Critical couplings of the well 1/(r(1 + r²)²) in two dimensions, from Birman–Schwinger traces

In the continuum in two dimensions, H = −∇² − g v(r) (ħ = 1, mass ½), with v(r) = 1/(r(1 + r²)²). Bound states with |m| = 1 appear at couplings g₁ < g₂ < …. Bound the first two from the sums Tₙ = Σⱼ gⱼ⁻ⁿ, then repeat for |m| = 2 and for |m| = 3.

Bounds are rounded outwards (lower ones down, upper ones up). Percentages come from the printed numbers.

At zero energy the radial function is r f, with f″ + 3f′/r = −g v f and f(0) = 1. It decays when the Jost function D(g) = f(∞) vanishes. Expanding f = Σ(−g)ⁿfₙ gives f₀ = 1 and fₙ₊₁(r) = ∫₀^r s v(s) [1 − (s/r)²] fₙ(s) ds/2, and these nested integrals were enclosed with piecewise Taylor polynomials in 1.2 s. With D = Σ(−g)ⁿdₙ:

d₁ = ∫ r v dr/2 = π/8 ≈ 0.3926991
d₂ ≈ 0.05842514, d₃ ≈ 0.004666038, d₄ ≈ 0.0002339478, d₅ ≈ 8.069708×10⁻⁶, d₆ ≈ 2.034766×10⁻⁷

Decimals are shown rounded, and later steps use unrounded values. D is the determinant Π(1 − g/gⱼ) of a positive kernel, so T₁ = d₁, T₂ = d₁T₁ − 2d₂, and so on by Newton's identities:

T₂ ≈ 0.15421257 − 0.11685028 ≈ 0.03736229
T₃ ≈ 0.0146721384 − 0.0229434979 + 0.0139981155 ≈ 0.005726756
T₄ ≈ 0.0022488918 − 0.0021828971 + 0.0018323490 − 0.0009357913 ≈ 0.0009625524
T₅ ≈ 0.0001662183, T₆ ≈ 0.00002896505

Positivity means Tₙ^(−1/n) < g₁ < Tₙ₋₁/Tₙ. By Bonferroni's inequalities, the first zero of D cut off at order n is a lower bound for odd n and an upper one for even n. A validated node count gives 5.70918 < g₁ < 5.70919, and brackets give each printed bound's relative error, from the middle of that interval.

n | Tₙ^(−1/n) | Tₙ₋₁/Tₙ | zero at order n
1 | 2.54 (56%) | none | 2.54 (56%)
2 | 5.17 (9.4%) | 10.52 (84%) | none
3 | 5.58 (2.3%) | 6.53 (14%) | 4.43 (22%)
4 | 5.677 (0.56%) | 5.95 (4.2%) | none
5 | 5.6998 (0.16%) | 5.791 (1.4%) | 5.58 (2.3%)
6 | 5.7062 (0.052%) | 5.739 (0.52%) | 5.726 (0.29%)

Four traces also define a 2×2 Ritz problem, (T₁ − gT₂)(T₃ − gT₄) = (T₂ − gT₃)², or g² − 51.78603g + 269.2879 = 0. Its roots G₁ ≈ 5.8640 and G₂ ≈ 45.922 give g₁ ≤ 5.87, 1.5 times closer than T₃/T₄, and g₂ ≤ 46.0. Taking G₂⁻⁴ ≈ 2.25×10⁻⁷ out of T₄ raises that trace's bound from 5.67732 to g₁ ≥ 5.67765, which removes 1.0% of its error. Taking G₁⁻² ≈ 0.029081 out of T₂ gives g₂ ≥ 10.9, which is 28% below the node count's g₂ ≈ 15.055.

For |m| = 2, the kernel is [1 − (s/r)⁴]/4:
d₁ = ∫ r v dr/4 = π/16 ≈ 0.1963495
d₂ ≈ 0.01675847, d₃ ≈ 0.0008421222, d₄ ≈ 0.00002838982
T₂ ≈ 0.03855314 − 0.03351694 ≈ 0.005036200
T₃ ≈ 0.0009888556 − 0.0032905181 + 0.0025263666 ≈ 0.0002247041
T₄ ≈ 0.00004412056 − 0.00008439902 + 0.00016535030 − 0.00011355927 ≈ 0.00001151257
Then g² − 150.7591g + 2505.087 = 0, so 17.16 ≤ g₁ ≤ 19.1 and, from T₃, 23.2 ≤ g₂ ≤ 131.8.

For |m| = 3, the kernel is [1 − (s/r)⁶]/6:
d₁ = ∫ r v dr/6 = π/24 ≈ 0.1308997
d₂ ≈ 0.007807854, d₃ ≈ 0.0002848609, d₄ ≈ 7.194311×10⁻⁶
T₂ ≈ 0.017134730 − 0.015615707 ≈ 0.001519023
T₃ ≈ 0.000198839606 − 0.001022045644 + 0.000854582820 ≈ 0.00003137678
T₄ ≈ 4.10721108×10⁻⁶ − 0.00001186030680 + 0.00003728820983 − 0.00002877724405 ≈ 7.578701×10⁻⁷
Then g² − 309.1597g + 10795.27 = 0, so 33.8 ≤ g₁ ≤ 40.2 and, from T₄, 40.4 ≤ g₂ ≤ 270.

In these two cases node counts give g₁ ≈ 17.609 and 35.671, and g₂ ≈ 32.323 and 55.734, so g₂/g₁ goes from 2.64 to 1.84 and 1.56. Bargmann's 1/T₁ now falls short of g₁ by 71% and 79%, and T₂^(−1/2) by 20% and 28%. These intervals don't order the second |m| = 1 level and the first |m| = 3 level, which the node count puts at g ≈ 15.055 and 35.671.